Eight bosons on Haldane's sphere at 2l = 7 with gate-screened repulsion

N = 8 bosons share the 8 orbitals of one Landau level on a sphere, a finite shell with l = 7/2. That is one flux quantum above the value 2l = N − 2 of the Moore–Read ν = 1 state. With n_m the number of pairs of angular momentum 2l − m (m even), and Haldane's pseudopotentials V_m as coefficients,
H = 0.6014 n₀ + 0.0966 n₂ + 0.0517 n₄ + 0.0396 n₆.
These are the rounded values for 1/r − 1/√(r² + 4) (in units of e²/εℓ) in the n = 0 Landau level, with r the chord in magnetic lengths ℓ and radius √(7/2). There is no neutralizing background. Bound the ground-state energy E.

Bounds are rounded outwards (lower ones down, upper ones up), and the certificate's constant down. Gaps come from the printed numbers.

The 4 numbers n_m ≥ 0 sum to 28. Spread evenly over the pair states they give 8.22, the mean energy of all 6,435 states. The occupations 20040002 of the L_z orbitals give E ≤ 5.63. An unrestricted condensate (50 ms) gives E ≤ 6.36. The best vector in 289 occupation states (10 ms) gives E ≤ 4.50. Gaps to the best upper bound are given as shares of the 3.72 gained below that mean.

Minimizing ⟨H⟩ over mean n_m, under conditions that every state obeys, bounds E from below. The rank-k density multipole has the square G_k = 8 + 2 Σ R_k(m) n_m ≥ 0, where the 6j symbol in R_k(m) = 8(−1)^m{7/2 7/2 7−m; 7/2 7/2 k} makes it a polynomial in x = (7 − m)(8 − m)/31.5 − 1: R₁ = x, R₂ = (63 x² + 2 x − 21)/40.
With G₁ alone, the minimum 2.49 has n₂ = 70/3 and n₄ = 14/3, where R₁ ≈ −0.048, −0.619 and G₁ = 0. Dually, with rounded multipliers, every V_m ≥ 0.1003 + 0.0786 R₁, and Σ R_k n_m ≥ −4, so E ≥ 28·0.1003 − 4·0.0786 ≥ 2.49.
With G₁ and G₂ alone, the minimum 3.88 has n₀ ≈ 2.99, n₂ = 250/13 and n₆ = 52/9, where R₂ ≈ 0.467, −0.524, 0.810 and G₁ = G₂ = 0. Dually, again with rounded multipliers, every V_m ≥ 0.2203 + 0.3683 R₁ + 0.2028 R₂, so E ≥ 28·0.2203 − 4·0.5711 ≥ 3.88.
Each row gives the bound, and the multipole that its minimum violates most, both from unrounded n_m.
conditions | E ≥ | gap | worst multipole | time
G_k, k ≤ 1 | 2.49 | 54% | G₂ = −16 | <1 ms
G_k, k ≤ 2 | 3.88 | 17% | all ≥ 0 | <1 ms
Onsager's choice, subtracting the potential's own multipole expansion, gives 3.13 (gap 37%).

A rounded certificate for the full linear program subtracts
0.184 G₁ + 0.101 G₂
from H, leaving the constant −2.2800 and pair energies ≥ 0.2199. So E ≥ 28·0.2199 − 2.2800 ≥ 3.87. The best trial state's excess of 0.63 over that sits, by unrounded values, in G₂ (44%), n₄ (44%) and G₁ (11%), with the other 1% in smaller terms. The unrounded certificate, which isn't printed, proves the stronger 3.88.

In all, 3.88 ≤ E ≤ 4.50, with the lower bound from the unrounded certificate.

The mean n_m at each optimum, and the structure factor from all the unrounded n_m (uncertified):
m | x | spread evenly | linear program | best trial
0 | 0.78 | 11.67 | 2.99 | 4.42
2 | −0.05 | 8.56 | 19.23 | 14.75
4 | −0.62 | 5.44 | 0 | 5.43
6 | −0.94 | 2.33 | 5.78 | 3.40
G_k/8 for k = 1, …, 7, linear program: 0, 0, 0.20, 3.72, 2.69, 1.11, 2.20.
Best trial: 0.05, 0.34, 1.21, 2.44, 2.30, 1.87, 2.01.

Adding ⟨H⟩ ≤ 4.5 and extremizing each quantity proves that every ground state has 2.99 ≤ ⟨n₀⟩ ≤ 4.56, 12.19 ≤ ⟨n₂⟩ ≤ 19.24, 9.68 ≤ ⟨G₄⟩ ≤ 29.80 and G₁ ≤ 3.34. As L(L + 1) = 15.75 G₁, its angular momentum is L ≤ 6, out of a possible 28.